Ground-state bootstrap of coupled anharmonic modes

On the whole of ℝ², with ħ = 1, H = ½(p_x² + p_y²) + V and
  V = x² + x⁴ + 0.5y² + 0.5y⁴ + 0.5x²y² − 0.5x³y + 0.5xy.
Bound the ground energy E₀ on both sides.

Bounds, including derived ones, are rounded outwards (lower ones down, upper ones up). Widths, growth factors and percentages come from the printed numbers, and keep two significant digits.

The ground state is invariant under (x, y) → (−x, −y). The partial derivatives of V are
  V_x = 4x³ − 1.5x²y + xy² + 2x + 0.5y
  V_y = −0.5x³ + x²y + 2y³ + 0.5x + y
Stationarity, ⟨[H, O]⟩ = 0, gives
  O = xp_x: ⟨p_x²⟩ = 4⟨x⁴⟩ − 1.5⟨x³y⟩ + ⟨x²y²⟩ + 2⟨x²⟩ + 0.5⟨xy⟩
  O = yp_y: ⟨p_y²⟩ = −0.5⟨x³y⟩ + ⟨x²y²⟩ + 2⟨y⁴⟩ + 0.5⟨xy⟩ + ⟨y²⟩
  O = xp_y − yp_x: −0.5⟨x⁴⟩ − 3⟨x³y⟩ + 1.5⟨x²y²⟩ + ⟨xy³⟩ + 0.5⟨x²⟩ − ⟨xy⟩ − 0.5⟨y²⟩ = 0
So E₀ = ⟨ε⟩, with ε = 3x⁴ − 1.5x³y + 1.5x²y² + 1.5y⁴ + 2x² + xy + y².

Every state has ⟨O†O⟩ ≥ 0, and the ground state also has ⟨O†[H, O]⟩ ≥ 0, as O cannot lower its energy. For O = ∂_x + W, with a polynomial W, these are ⟨P⟩ ≥ 0 and ⟨N⟩ ≥ 0, where
  P = xV_x + W² − W_x, N = ½V_xx − 2WV_x + 0.5|∇W|², and likewise in the other variables.

From below:
  O = ∂_x + 1.8x + 0.1y: P₁ = 4x⁴ − 1.5x³y + x²y² + 5.24x² + 0.86xy + 0.01y² − 1.8
  O = ∂_y + 0.1x + 1.4y: P₂ = −0.5x³y + x²y² + 2y⁴ + 0.01x² + 0.78xy + 2.96y² − 1.4
  ε − 0.5P₁ − 0.5P₂ = x⁴ − 0.5x³y + 0.5x²y² + 0.5y⁴ − 0.625x² + 0.18xy − 0.485y² + 1.6
This equals 1.41 + vᵀGv, where the positive pivots of G's Gaussian elimination show that it is a sum of squares:
  v = (y², xy, x², 1), G = [0.5, 0, 0.16, −0.2425; 0, 0.18, −0.25, 0.09; 0.16, −0.25, 1, −0.3125; −0.2425, 0.09, −0.3125, 0.19], pivots ≈ 0.50, 0.18, 0.60, 0.0073
Hence E₀ ≥ 1.41.

From above:
  O = ∂_x + 2.6x: N₃ = −20.8x⁴ + 7.8x³y − 5.2x²y² − 4.4x² − 4.1xy + 0.5y² + 4.38
  O = ∂_y + 2y: N₄ = 2x³y − 4x²y² − 8y⁴ + 0.5x² − 2xy − y² + 2.5
  −ε − 0.2N₃ − 0.3N₄ = 1.16x⁴ − 0.66x³y + 0.74x²y² + 0.9y⁴ − 1.27x² + 0.42xy − 0.8y² − 1.626
This equals −2.09 + vᵀGv:
  v = (y², xy, x², 1), G = [0.9, 0, 0.24, −0.4; 0, 0.26, −0.33, 0.21; 0.24, −0.33, 1.16, −0.635; −0.4, 0.21, −0.635, 0.464], pivots ≈ 0.90, 0.26, 0.68, 0.015
Hence E₀ ≤ 2.09.

Give weight 1 to x and y and weight 2 to each momentum. Both conditions, for all O up to a total weight, and stationarity, for products of two such O, form a semidefinite program in the moments. Its least and greatest ⟨H⟩ bound E₀, and its duals are checked exactly. The width between the bounds is relative to the zero-point energy, E₀ − min V ≈ 1.66.

constraints | free moments | lower | upper | width | seconds
⟨V⟩ with position moments only | 8 | −0.0001 | none | — | 0.02
weight 2, without ⟨O†[H, O]⟩ ≥ 0 | 7 | 1.43 | none | — | 0.03
weight 2 (8 operators) | 7 | 1.43 | 2.01 | 0.35 | 0.04
weight 3 (16 operators) | 15 | 1.6545 | 1.673 | 0.011 | 0.07
weight 4 (30 operators) | 24 | 1.6557008 | 1.65587 | 1.0×10⁻⁴ | 0.2
weight 5 (50 operators) | 39 | 1.65570511 | 1.65570523 | 7.2×10⁻⁸ | 0.7

Trial states give E₀ ≤ 1.6572 (Hartree product) and E₀ ≤ 1.65570513 (44 oscillator states a variable). The bootstrap's upper bound passes the first at weight 4.

With constraints left out at weight 4, each bound's distance from the opposite end of the best interval, [1.65570511, 1.65570513], grows by the factor in brackets:

restriction | lower | upper
momenta appear in no product | 1.6515 (×970) | 1.98 (×2000)
no O above weight 2 mixes variables | 1.6543 (×320) | 1.6603 (×28)
⟨O†[H, O]⟩ ≥ 0 only to weight 3, stationarity kept | 1.6545 (×280) | 1.673 (×100)
no O of weight 4 acts on x | 1.65500 (×160) | 1.667 (×68)
no O of weight 4 acts on y | 1.65511 (×140) | 1.6647 (×55)

The same constraints bound other means. The further columns are uncertified.

mean of | certified at weight 4 | a loose optimum at weight 2, without ⟨O†[H, O]⟩ ≥ 0 | Hartree product state
x² | [0.22787, 0.22803] | 0.2721 | 0.23
y² | [0.29622, 0.29646] | 0.36 | 0.30
xy | [−0.006401, −0.006304] | −0.022 | 0 within 10⁻⁴
x⁴ | [0.14610, 0.14623] | 0.08124 | 0.15
p_x² | [1.10679, 1.10704] | 0.92 | 1.11

The loose optimum has ⟨x⁴⟩/⟨x²⟩² = 1.10, while the true ratio is in [2.809, 2.817]. O = −0.11x + y + 0.01x³ − 0.02x²y + 0.01xy² has zero mean, ⟨O[H, O]⟩ ≤ 0.5005 and ⟨O²⟩ ≥ 0.2971, so E₁ − E₀ ≤ 1.685 (diagonalization gives 1.677). A Gaussian with variances 0.22 and 0.29 gives E₀ ≤ 1.6675, above the best upper bound by 0.71% of the zero-point energy.